Three-index conditions on a few orbitals: KSe at 5.9 Å, (7e, 8o)

The bond is stretched from 2.96 to 5.9 Å. H is the Coulomb Hamiltonian of 7 electrons in the 8 natural orbitals of a ²B₁ CASSCF/def2-SVP solution, with 23 inner orbitals (12 a₁, 1 a₂, 5 b₁, 5 b₂) kept full. This finite model is defined by its integrals in double precision, and its lower bounds say nothing about the continuum.

Orbitals (C2v labels; outer means beyond the valence shells):
1 (a₁): Se 4sσ
2 (b₂): Se 4pπ
3 (a₁): Se 4pσ
4 (b₁): Se 4pπ
5 (a₁): outer Se d
6 (b₂): outer Se dπ
7 (a₁): outer Se d
8 (b₁): outer Se dπ

The determinant Φ with occupations |22210000⟩ and unpaired spins up lies at −2998.5708 hartree. E is H's lowest doublet eigenvalue, in millihartree (mEh) from there, and −E will be called the correlation energy. On which orbitals must T1 and T2′ be imposed to mend the DQG lower bound?

Energy bounds are rounded outwards (lower ones down, upper ones up). The gaps and percentages that follow come from the printed numbers.

⟨H⟩ is linear in the one- and two-electron density matrices (the moments), so its minimum under conditions that every state obeys is a lower bound, here certified in interval arithmetic. The minimizing moments are called the optimum. With annihilators a, occupations n = a†a and their total N, ⟨B†B⟩ ≥ 0 for any linear combination B of monomials aa (D), a†a† (Q) or a†a (G). For aaa (T1) or a†aa (T2), the three-electron terms cancel in ⟨B†B + BB†⟩ ≥ 0. T2′ is ⟨B†B + CC†⟩ ≥ 0, where C is of type a†aa and B adds single annihilators to it. With S_z = S = 1/2, the sum rules are ⟨X(N↑ − 4)⟩ = ⟨X(N↓ − 3)⟩ = ⟨XS₊⟩ = 0 for X = 1 or a†a.

Full CI (588 ²B₁ functions) gives a state Ψ with the leading weights |22210000⟩ 0.968, |12210010⟩ 0.0053, |21111100⟩ 0.0043, |12120001⟩ 0.0033, |22012000⟩ 0.0020, |21110110⟩ 0.0019 and occupations 1.988, 1.983, 1.975, 0.999, 0.015, 0.014, 0.013, 0.012. Another doublet lies only about 2.2 mEh higher, so an optimum may resemble a mixture of states more than Ψ. Ψ proves E ≤ −52.433 and is numerically exact, so a lower bound's gap to that is its own slack. DQG gives E ≥ −71.75 in 0.6 s, a gap of 19.317 mEh, or 37% of the correlation energy.

Restricted to k orbitals, T1 and T2′ are matrices with one row for each operator, or C(2k,3) + 2k C(2k,2) + 2k rows. The DQG optimum, with (uncertified) occupations 1.978, 1.574, 1.902, 1.469, 0.020, 0.020, 0.019, 0.019, violates them by over 10⁻⁵ on 7 of the 28 pairs, 42 of the 56 triples and 68 of the 70 quadruples of orbitals. An eigenvalue is the least value of a condition's mean square over B with coefficients of norm 1. Each line below adds the conditions on one of the most violated sets to DQG, or on all sets of a size at once, as separate matrices.
orbitals | rows | lowest eigenvalue | E ≥ | DQG gap closed
{1,3} | 32 | −0.0027 | −71.63 | 0.6%
{1,8} | 32 | −0.0012 | −71.74 | 0.1%
{1,3,7} | 116 | −0.0045 | −71.23 | 2.7%
{1,4,7} | 116 | −0.0040 | −71.37 | 2.0%
{1,3,4} | 116 | −0.0038 | −71.45 | 1.6%
{1,3,5,7} | 288 | −0.0058 | −70.51 | 6.4%
{1,4,6,7} | 288 | −0.0057 | −71.07 | 3.5%
{1,2,5,7} | 288 | −0.0056 | −71.10 | 3.4%
{1,2,4,7} | 288 | −0.0055 | −70.87 | 4.6%
all pairs | 896 | – | −71.60 | 0.8%
all triples | 6496 | – | −70.42 | 6.9%

Now grow the best of those quadruples, 1 [Se 4sσ], 3 [Se 4pσ] and 5, 7 [outer Se d], by adding each time the orbital that exposes the lowest eigenvalue. The DQG optimum violates T1 on the set. Take B₁ = a₇↑a₅↑a₃↑ and B₂ = a₇↑a₅↑a₁↑ (braces are anticommutators).
rounded mean of | Ψ | DQG
{B₁†, B₁} = n₃↑n₅↑n₇↑ + (1−n₃↑)(1−n₅↑)(1−n₇↑) = 1 − n₃↑ − n₅↑ − n₇↑ + n₃↑n₅↑ + n₃↑n₇↑ + n₅↑n₇↑ | 0.00606 | 0.00890
{B₂†, B₂} = n₁↑n₅↑n₇↑ + (1−n₁↑)(1−n₅↑)(1−n₇↑) | 0.00140 | 0.00019
{B₁†, B₂} = [n₅↑n₇↑ − (1−n₅↑)(1−n₇↑)]a†₃↑a₁↑ = −(1 − n₅↑ − n₇↑)a†₃↑a₁↑ | −0.00049 | −0.00192
In the last column the cross term's size exceeds the Cauchy–Schwarz limit √(0.00890×0.00019) = 0.00130. For B = B₁ + 4B₂, ⟨B†B + BB†⟩ = 0.00890 + 16×0.00019 − 8×0.00192 = −0.00342, against 0.02454 in Ψ.
The DQG optimum violates T2′ on the set. Take B₁ = a†₃↑a₇↑a₃↓ and B₂ = a†₃↑a₇↑a₁↓.
rounded mean of | Ψ | DQG
{B₁†, B₁} = (1−n₃↑)n₃↓n₇↑ + n₃↑(1−n₃↓)(1−n₇↑) = n₃↑ − n₃↑n₃↓ − n₃↑n₇↑ + n₃↓n₇↑ | 0.0057 | 0.0740
{B₂†, B₂} = n₁↓(1−n₃↑)n₇↑ + (1−n₁↓)n₃↑(1−n₇↑) | 0.0042 | 0.0005
{B₁†, B₂} = [(1−n₃↑)n₇↑ − n₃↑(1−n₇↑)]a†₃↓a₁↓ = −(n₃↑ − n₇↑)a†₃↓a₁↓ | −0.0005 | −0.0144
In the last column the cross term's size exceeds the Cauchy–Schwarz limit √(0.0740×0.0005) = 0.0061. For B = B₁ + 4B₂, ⟨B†B + BB†⟩ = 0.0740 + 16×0.0005 − 8×0.0144 = −0.0332, against 0.0689 in Ψ. With 288 rows on {1,3,5,7} (0.6 s), E ≥ −70.51: 6.4% of the DQG gap is closed.

Adding orbital 2, 4, 6 or 8 would expose an eigenvalue of −0.0047, −0.0046, −0.0026 or −0.0023, so 2 [Se 4pπ] is next. The previous optimum violates T1 on the enlarged set. Take B₁ = a₂↓a₂↑a₁↑, B₂ = a₅↑a₂↓a₂↑ and B₃ = a₇↑a₂↓a₂↑.
rounded mean of | Ψ | optimum
{B₁†, B₁} = n₁↑n₂↑n₂↓ + (1−n₁↑)(1−n₂↑)(1−n₂↓) = 1 − n₁↑ − n₂↑ − n₂↓ + n₁↑n₂↑ + n₁↑n₂↓ + n₂↑n₂↓ | 0.9847 | 0.5971
{B₂†, B₂} = n₂↑n₂↓n₅↑ + (1−n₂↑)(1−n₂↓)(1−n₅↑) | 0.0063 | 0.0056
{B₃†, B₃} = n₂↑n₂↓n₇↑ + (1−n₂↑)(1−n₂↓)(1−n₇↑) | 0.0105 | 0.0046
{B₁†, B₂} = [n₂↑n₂↓ − (1−n₂↑)(1−n₂↓)]a†₁↑a₅↑ = −(1 − n₂↑ − n₂↓)a†₁↑a₅↑ | −0.0046 | 0.0082
{B₁†, B₃} = [n₂↑n₂↓ − (1−n₂↑)(1−n₂↓)]a†₁↑a₇↑ = −(1 − n₂↑ − n₂↓)a†₁↑a₇↑ | −0.0302 | −0.0291
{B₂†, B₃} = [n₂↑n₂↓ − (1−n₂↑)(1−n₂↓)]a†₅↑a₇↑ = −(1 − n₂↑ − n₂↓)a†₅↑a₇↑ | 0.0038 | 0.0051
For B = B₁ − 9B₂ + 11B₃, the last column gives ⟨B†B + BB†⟩ = 0.5971 + 81×0.0056 + 121×0.0046 − 18×0.0082 − 22×0.0291 − 198×0.0051 = −0.1903, against 1.4315 in Ψ.
The previous optimum violates T2′ on the enlarged set. Take B₁ = n₁↑a₂↑, B₂ = n₂↓a₂↑, B₃ = a†₁↑a₇↑a₂↑ and B₄ = a†₁↑a₅↑a₂↑.
rounded mean of | Ψ | optimum
{B₁†, B₁} = n₁↑n₂↑ + n₁↑(1−n₂↑) = n₁↑ | 0.9970 | 0.9912
{B₂†, B₂} = n₂↑n₂↓ + (1−n₂↑)n₂↓ | 0.9912 | 0.6008
{B₃†, B₃} = (1−n₁↑)n₂↑n₇↑ + n₁↑(1−n₂↑)(1−n₇↑) | 0.0077 | 0.0064
{B₄†, B₄} = (1−n₁↑)n₂↑n₅↑ + n₁↑(1−n₂↑)(1−n₅↑) | 0.0052 | 0.0053
{B₁†, B₂} = n₁↑n₂↑n₂↓ + n₁↑(1−n₂↑)n₂↓ = n₁↑n₂↓ | 0.9883 | 0.5977
{B₁†, B₃} = n₂↑a†₁↑a₇↑ | −0.0303 | −0.0060
{B₁†, B₄} = n₂↑a†₁↑a₅↑ | −0.0046 | −0.0120
{B₂†, B₃} = [n₂↑n₂↓ + (1−n₂↑)n₂↓]a†₁↑a₇↑ = n₂↓a†₁↑a₇↑ | −0.0304 | −0.0294
{B₂†, B₄} = [n₂↑n₂↓ + (1−n₂↑)n₂↓]a†₁↑a₅↑ = n₂↓a†₁↑a₅↑ | −0.0045 | 0.0081
{B₃†, B₄} = [(1−n₁↑)n₂↑ − n₁↑(1−n₂↑)]a†₇↑a₅↑ = −(n₁↑ − n₂↑)a†₇↑a₅↑ | 0.0023 | 0.0039
For B = B₁ − 2B₂ − 10B₃ + 10B₄, the last column gives ⟨B†B + BB†⟩ = 0.9912 + 4×0.6008 + 100×0.0064 + 100×0.0053 − 4×0.5977 + 20×0.0060 − 20×0.0120 − 40×0.0294 − 40×0.0081 − 200×0.0039 = −0.2264, against 1.3166 in Ψ. With 580 rows on {1,2,3,5,7} (1.1 s), E ≥ −69.35: 12% of the DQG gap is closed.

Adding orbital 4, 6 or 8 would expose an eigenvalue of −0.0057, −0.0079 or −0.0030, so 6 [outer Se dπ] is next. The previous optimum violates T1 on the enlarged set. Take B₁ = a₇↑a₆↑a₂↑ and B₂ = a₆↑a₅↑a₂↑.
rounded mean of | Ψ | optimum
{B₁†, B₁} = n₂↑n₆↑n₇↑ + (1−n₂↑)(1−n₆↑)(1−n₇↑) = 1 − n₂↑ − n₆↑ − n₇↑ + n₂↑n₆↑ + n₂↑n₇↑ + n₆↑n₇↑ | 0.0020 | 0.0048
{B₂†, B₂} = n₂↑n₅↑n₆↑ + (1−n₂↑)(1−n₅↑)(1−n₆↑) | 0.0021 | 0.0002
{B₁†, B₂} = −[n₂↑n₆↑ − (1−n₂↑)(1−n₆↑)]a†₇↑a₅↑ = (1 − n₂↑ − n₆↑)a†₇↑a₅↑ | −0.0019 | −0.0035
In the last column the cross term's size exceeds the Cauchy–Schwarz limit √(0.0048×0.0002) = 0.0010. For B = B₁ + 2B₂, ⟨B†B + BB†⟩ = 0.0048 + 4×0.0002 − 4×0.0035 = −0.0084, against 0.0028 in Ψ.
The previous optimum violates T2′ on the enlarged set. Take B₁ = a†₆↓a₅↑a₂↑ and B₂ = a†₆↓a₆↑a₃↑.
rounded mean of | Ψ | optimum
{B₁†, B₁} = n₂↑n₅↑(1−n₆↓) + (1−n₂↑)(1−n₅↑)n₆↓ = n₆↓ + n₂↑n₅↑ − n₂↑n₆↓ − n₅↑n₆↓ | 0.0055 | 0.0084
{B₂†, B₂} = n₃↑n₆↑(1−n₆↓) + (1−n₃↑)(1−n₆↑)n₆↓ | 0.0022 | 0.0012
{B₁†, B₂} = [(1−n₆↓) + n₆↓]a†₂↑a†₅↑a₆↑a₃↑ = a†₂↑a†₅↑a₆↑a₃↑ | 0.0027 | 0.0046
In the last column the cross term's size exceeds the Cauchy–Schwarz limit √(0.0084×0.0012) = 0.0032. For B = B₁ − 2B₂, ⟨B†B + BB†⟩ = 0.0084 + 4×0.0012 − 4×0.0046 = −0.0052, against 0.0035 in Ψ. With 1,024 rows on {1,2,3,5,6,7} (2.4 s), E ≥ −64.22: 39% of the DQG gap is closed.

Adding orbital 4 or 8 would expose an eigenvalue of −0.0050 or −0.0040, so 4 [Se 4pπ] is next. With 1,652 rows on {1,2,3,4,5,6,7} (3.4 s), E ≥ −61.45: 53% of the DQG gap is closed.

Orbital 8 [outer Se dπ] comes last. With 2,496 rows on {1,2,3,4,5,6,7,8} (7.3 s), E ≥ −52.737: 98% of the DQG gap is closed, and 0.304 mEh (0.58% of the correlation energy) is left.

So 7 of the 8 orbitals, with 66% of the rows, bring 54% of what all 8 gain.